Weighted Anderson clusters for the spin-(1, ½) Heisenberg dimerized J₁–J₂ chain

Each cell n ∈ ℤ has spins aₙ and bₙ of lengths 1 and ½ (ħ = 1), and

H = Σₙ [−aₙ·bₙ + bₙ·aₙ₊₁ + 2 (aₙ·aₙ₊₁ + bₙ·bₙ₊₁)].

Bound the ground-state energy per cell, e, by sharing each coupling among its copies in a finite cluster, equally and then optimally.

Gaps and percentage ranges come from the printed, rounded bounds, and the ranges are rounded outwards (lower ends down, upper ends up).

If the translates of K add up to H, then e is at least K's lowest level. All bounds are verified and rounded outwards. On the consecutive sites a₁, b₁, a₂, b₂ (written a₁…b₂), equal shares give

K = −(1/2) (a₁·b₁ + a₂·b₂) + b₁·a₂ + 2 (a₁·a₂ + b₁·b₂).

For total spin 0, with a₁ + b₁ of length ½ or 3/2, the matrix is [[−3/2, −√2], [−√2, −11/2]]. The sectors of K begin at −(7 + 2√6)/2 ≈ −5.9495 for total spin 0 (2 multiplets), −4.508 for 1 (4), −1.809 for 2 (3) and 2.5 for 3 (1). So e ≥ −5.950.

On a₁…b₃, equal shares give

K = −(1/3) (a₁·b₁ + a₂·b₂ + a₃·b₃) + (1/2) (b₁·a₂ + b₂·a₃) + a₁·a₂ + a₂·a₃ + b₁·b₂ + b₂·b₃.

The sectors of K begin at −3.961 for total spin ½ (13 multiplets), −4.7441 for 3/2 (17), −3.046 for 5/2 (12), −0.708 for 7/2 (5) and 2.5 for 9/2 (1). So e ≥ −4.745.

The lowest multiplet has ⟨a₁·b₁⟩ = 0.46, ⟨a₂·b₂⟩ = 0.41 and ⟨a₃·b₃⟩ = 0.45; ⟨b₁·a₂⟩ = −0.547 and ⟨b₂·a₃⟩ = −0.580; ⟨a₁·a₂⟩ = −1.466 and ⟨a₂·a₃⟩ = −1.425; ⟨b₁·b₂⟩ = −0.408 and ⟨b₂·b₃⟩ = −0.442. To first order, moving part of a positive coupling to a copy with a higher mean, or of a negative coupling to a copy with a lower mean, raises the level, though the joint optimum need not follow this for every copy. Optimizing and rounding gives

K = 0.65 a₁·b₁ − 1.95 a₂·b₂ + 0.3 a₃·b₃ + 0.65 b₁·a₂ + 0.35 b₂·a₃ + 1.05 a₁·a₂ + 0.95 a₂·a₃ + 0.85 b₁·b₂ + 1.15 b₂·b₃.

The sectors of K begin at −4.692 for total spin ½, −4.693 for 3/2, −3.000 for 5/2, −0.662 for 7/2 and 2.5 for 9/2. So e ≥ −4.693.

Matrix-product states of bond dimension χ give e ≤ −4.096 (χ = 2), −4.359 (χ = 4), −4.416 (χ = 8), −4.441 (χ = 16), −4.446 (χ = 32) and −4.447 (χ = 48). For 9 of the 15 clusters tried, picked by their results, the table has the lower bound with equal shares, that level's total spin, and the bound with optimized shares. A gap is the distance to −4.447 as a fraction of |e| ≈ 4.447.

cluster | spins | states | equal shares | total spin | gap | optimized | gap | time
a₁…b₂ | 4 | 36 | −5.950 | 0 | 34% | −5.950 | 34% | 0.01 s
a₁…a₃ | 5 | 108 | −5.008 | 1 | 13% | −5 | 12% | 0.02 s
a₁…b₃ | 6 | 216 | −4.745 | 3/2 | 6.7% | −4.693 | 5.5% | 0.05 s
a₁…a₄ | 7 | 648 | −4.819 | ½ | 8.4% | −4.679 | 5.2% | 0.1 s
b₁…a₅ | 8 | 1296 | −4.858 | 0 | 9.2% | −4.678 | 5.2% | 0.4 s
b₁…b₅ | 9 | 2592 | −4.752 | ½ | 6.9% | −4.631 | 4.1% | 0.4 s
a₁…a₅ | 9 | 3888 | −4.680 | 1 | 5.2% | −4.578 | 2.9% | 0.9 s
a₁…b₅ | 10 | 7776 | −4.619 | 3/2 | 3.9% | −4.545 | 2.2% | 2 s
b₁…b₆ | 11 | 15552 | −4.645 | 1 | 4.5% | −4.545 | 2.2% | 6 s

So −4.545 ≤ e ≤ −4.447. The lower bound comes from the row a₁…b₅, by a separate certificate that is not printed. The cluster b₁…b₅, which cuts a₁·b₁, a₁·a₂, b₀·b₁ on the left and b₅·a₆, a₅·a₆, b₅·b₆ on the right, leaves an optimized gap of 0.184, which is 1.4 times the 0.131 of a₁…a₅, which cuts b₀·a₁, a₀·a₁, b₀·b₁ on the left and a₅·b₅, a₅·a₆, b₄·b₅ on the right. On b₁…b₅ optimizing gains 0.121. With the rest kept equal, reweighting aₙ·bₙ alone recovers 3% of the unrounded gain; bₙ·aₙ₊₁ alone, 17%; aₙ·aₙ₊₁ and bₙ·bₙ₊₁ alone, 45% (separate gains need not add up).

On b₁…b₆, the rounded shares below, listed from left to right, prove e ≥ −4.546. This cluster's −4.545 in the table above uses the shares before rounding. At the optimum, some state of the lowest level gives all copies of a term one mean. The means are uncertified.

term | copies' means at equal shares | new shares | common mean at the optimum | trial state
aₙ·bₙ | 0.46, 0.44, 0.45, 0.43, 0.44 | 0.21, −0.3, −0.31, −0.75, 0.15 | 0.450 | 0.451
bₙ·aₙ₊₁ | −0.69, −0.52, −0.58, −0.53, −0.60 | 0.01, 0.23, 0.39, 0.28, 0.09 | −0.593 | −0.587
aₙ·aₙ₊₁ | −1.51, −1.29, −1.29, −1.51 | 0.33, 0.68, 0.69, 0.3 | −1.361 | −1.325
bₙ·bₙ₊₁ | −0.48, −0.36, −0.39, −0.35, −0.46 | 0.03, 0.33, 0.62, 0.61, 0.41 | −0.390 | −0.379

The classical energy is −3.5, so fluctuations deepen it by 27.0 to 29.9%. Linear spin-wave theory gives −4.3722, above [−4.545, −4.447].

With coupling J on aₙ·aₙ₊₁ and bₙ·bₙ₊₁, the cluster a₁…b₃ has these rounded best shares. The upper bounds use χ ≤ 16.

J | equal-share bound | shares of aₙ·bₙ | bₙ·aₙ₊₁ | aₙ·aₙ₊₁ | bₙ·bₙ₊₁ | e ≥ | e ≤
0.5 | −2.089 | 0.28, −1.18, −0.1 | 0.38, 0.62 | 0.32, 0.18 | 0.1, 0.4 | −2.085 | −2.009
1 | −2.928 | 0.44, −1.4, −0.04 | 0.52, 0.48 | 0.54, 0.46 | 0.36, 0.64 | −2.915 | −2.783
3 | −6.645 | 0.75, −2, 0.25 | 0.75, 0.25 | 1.5, 1.5 | 1.5, 1.5 | −6.559 | −6.167
4 | −8.584 | 0.8, −2.2, 0.4 | 0.7, 0.3 | 2, 2 | 1.9, 2.1 | −8.458 | −7.926